A sum of squares for spinless fermions on a graph of six sites and eight bonds

The c are fermion operators, and n = c†c. There are N particles. Enclose the lowest eigenvalue E₀ of
  H = 4n₁n₂ + 4n₂n₃ + 4n₂n₄ + 4n₂n₅ + 4n₂n₆ − 2n₄n₅ − 2n₄n₆ − 2n₅n₆ − (3c†₁c₂ + 3c†₂c₃ + 2c†₂c₄ + 2c†₂c₅ + 2c†₂c₆ + 3c†₄c₅ + 3c†₄c₆ + 3c†₅c₆ + h.c.); N = 2

Bounds are rounded outwards (lower ones down, upper ones up). Unless stated otherwise, percentages come from the rounded numbers as printed.

The aim is to write the energy as a constant plus squares A†A, whose means cannot be negative. H is unchanged by complex conjugation and the site permutations (4 5 6), (1 3) and (4 5). Average the ground state over the group that these generate, and write ≃ between operators that then have equal means. Then H ≃ −12c†₁c₂ − 12c†₂c₄ − 18c†₄c₅ + 8n₁n₂ + 12n₂n₄ − 6n₄n₅. Take
  A₁ = 3c₂ − 4c₃ + 3n₁c₂ − 8n₂c₃ − 7n₂c₆ − 3n₃c₂ + 5n₆c₂
    A₁†A₁ = 9n₂ + 16n₃ + 27n₁n₂ + 119n₂n₃ + 104n₂n₆ − 18n₁n₂n₃ + 30n₁n₂n₆ − 30n₂n₃n₆ − (12c†₂c₃ + 12n₁c†₂c₃ − 84n₂c†₃c₆ + 20n₆c†₂c₃ + h.c.) ≃ 16n₁ + 9n₂ − 24c†₁c₂ + 146n₁n₂ + 104n₂n₄ − 24n₁c†₂c₃ + 168n₂c†₁c₄ − 40n₄c†₁c₂ − 18n₁n₂n₃
  A₂ = 12c†₂ + 7c†₄ + 7c†₅ + 7c†₆ − 3n₁c†₂ + 12n₂c†₃ + 3n₃c†₂ − 3n₄c†₂ − 2n₅c†₂
    A₂†A₂ = 291 − 63n₁ + 81n₃ − 112n₄ − 93n₅ − 49n₆ + 63n₁n₂ − 18n₁n₃ + 18n₁n₄ + 12n₁n₅ − 225n₂n₃ + 63n₂n₄ + 44n₂n₅ − 18n₃n₄ − 12n₃n₅ + 12n₄n₅ + 18n₁n₂n₃ − 18n₁n₂n₄ − 12n₁n₂n₅ + 18n₂n₃n₄ + 12n₂n₃n₅ − 12n₂n₄n₅ − (180c†₂c₃ + 63c†₂c₄ + 70c†₂c₅ + 84c†₂c₆ + 49c†₄c₅ + 49c†₄c₆ + 49c†₅c₆ − 36n₁c†₂c₃ − 21n₁c†₂c₄ − 21n₁c†₂c₅ − 21n₁c†₂c₆ + 84n₂c†₃c₄ + 84n₂c†₃c₅ + 84n₂c†₃c₆ + 21n₃c†₂c₄ + 21n₃c†₂c₅ + 21n₃c†₂c₆ − 36n₄c†₂c₃ − 21n₄c†₂c₅ − 21n₄c†₂c₆ − 24n₅c†₂c₃ − 14n₅c†₂c₄ − 14n₅c†₂c₆ + h.c.) ≃ 291 + 18n₁ − 254n₄ − 360c†₁c₂ − 434c†₂c₄ − 294c†₄c₅ − 162n₁n₂ − 18n₁n₃ + 107n₂n₄ + 12n₄n₅ + 72n₁c†₂c₃ − 504n₂c†₁c₄ + 120n₄c†₁c₂ + 140n₄c†₂c₅ + 18n₁n₂n₃ − 12n₂n₄n₅
  A₃ = 4n₅ − 2c†₂c₆ + 8c†₄c₅ − 9c†₄c₆ − 4c†₅c₆ (a G condition, as squares of one-body operators are called)
    A₃†A₃ = 80n₅ + 101n₆ − 4n₂n₆ − 64n₄n₅ − 81n₄n₆ − 16n₅n₆ − (88c†₅c₆ − 72n₄c†₅c₆ + 8n₅c†₂c₆ + 36n₅c†₄c₆ + 18n₆c†₂c₄ + 8n₆c†₂c₅ + 36n₆c†₄c₅ − 16c†₂c†₅c₆c₄ + h.c.) ≃ 181n₄ − 176c†₄c₅ − 4n₂n₄ − 161n₄n₅ − 68n₄c†₂c₅
  (Σn − 2) ≃ −2 + 2n₁ + n₂ + 3n₄, whose mean is 0
Let W = 3A₁†A₁ + A₂†A₂ + 2A₃†A₃ − 36(Σn − 2), and compare it with the energy term by term:
operator | coefficient in W | in 36H
c†₁c₂ | 3·(−24) − 360 = −432 | −432
c†₂c₄ | −434 | −432
c†₄c₅ | −294 + 2·(−176) = −646 | −648
n₁n₂ | 3·146 − 162 = 276 | 288
n₂n₄ | 3·104 + 107 + 2·(−4) = 411 | 432
n₄n₅ | 12 + 2·(−161) = −310 | −216
n₁ | 3·16 + 18 − 36·2 = −6 | 0
n₁c†₂c₃ | 3·(−24) + 72 = 0 | 0
n₄c†₁c₂ | 3·(−40) + 120 = 0 | 0
n₂c†₁c₄ | 3·168 − 504 = 0 | 0
n₁n₂n₃ | 3·(−18) + 18 = −36 | 0
n₂ | 3·9 − 36 = −9 | 0
n₄ | −254 + 2·181 − 36·3 = 0 | 0
n₄c†₂c₅ | 140 + 2·(−68) = 4 | 0
n₁n₃ | −18 | 0
n₂n₄n₅ | −12 | 0
1 | 291 − 36·(−2) = 363 | 0
So 36H ≃ W − 363 + 6n₁ + 9n₂ + 2c†₂c₄ − 2c†₄c₅ + 12n₁n₂ + 18n₁n₃ + 21n₂n₄ + 94n₄n₅ − 4n₄c†₂c₅ + 36n₁n₂n₃ + 12n₂n₄n₅. As ⟨W⟩ ≥ 0 and products of n's have means in [0, 1] and the other terms in [−½, ½], E₀ ≥ (−363 − 1 − 1 − 2)/36 = −367/36 ≥ −10.1945.

For an upper bound, take the state (unnormalized; a ket lists its sites' occupations, and its own creation operators stand in the order of those sites):
  2|110000⟩ + 5|100100⟩ + 5|100010⟩ + 5|100001⟩ − 2|011000⟩ + 4|010100⟩ + 4|010010⟩ + 4|010001⟩ + 5|001100⟩ + 5|001010⟩ + 5|001001⟩ on sites 1, 2, 3, 4, 5 and 6, with ⟨c†₁c₂⟩ = ⟨c†₂c₃⟩ = 30/103, ⟨c†₂c₄⟩ = ⟨c†₂c₅⟩ = ⟨c†₂c₆⟩ = 10/103, ⟨c†₄c₅⟩ = ⟨c†₄c₆⟩ = ⟨c†₅c₆⟩ = 33/103, ⟨n₁n₂⟩ = ⟨n₂n₃⟩ = 2/103, ⟨n₂n₄⟩ = ⟨n₂n₅⟩ = ⟨n₂n₆⟩ = 8/103, ⟨n₄n₅⟩ = ⟨n₄n₆⟩ = ⟨n₅n₆⟩ = 0
This gives −12·(30/103) − 12·(10/103) − 18·(33/103) = −1074/103 from the hopping and 8·(2/103) + 12·(8/103) = 112/103 from the interaction. So ⟨H⟩ = −962/103 ≤ −9.3398.

Hence −10.1945 ≤ E₀ ≤ −9.3398, a gap of 8.2% of the energy that the trial state gains by hopping (10.427). Numerically (uncertified) E₀ ≈ −9.3485, so the lower bound has 99% of the slack. Of the unrounded lower bound's slack in the ground state, in shares rounded to add up, the squares in turn hold 22%, 36%, 8%, and the leftover terms 34%.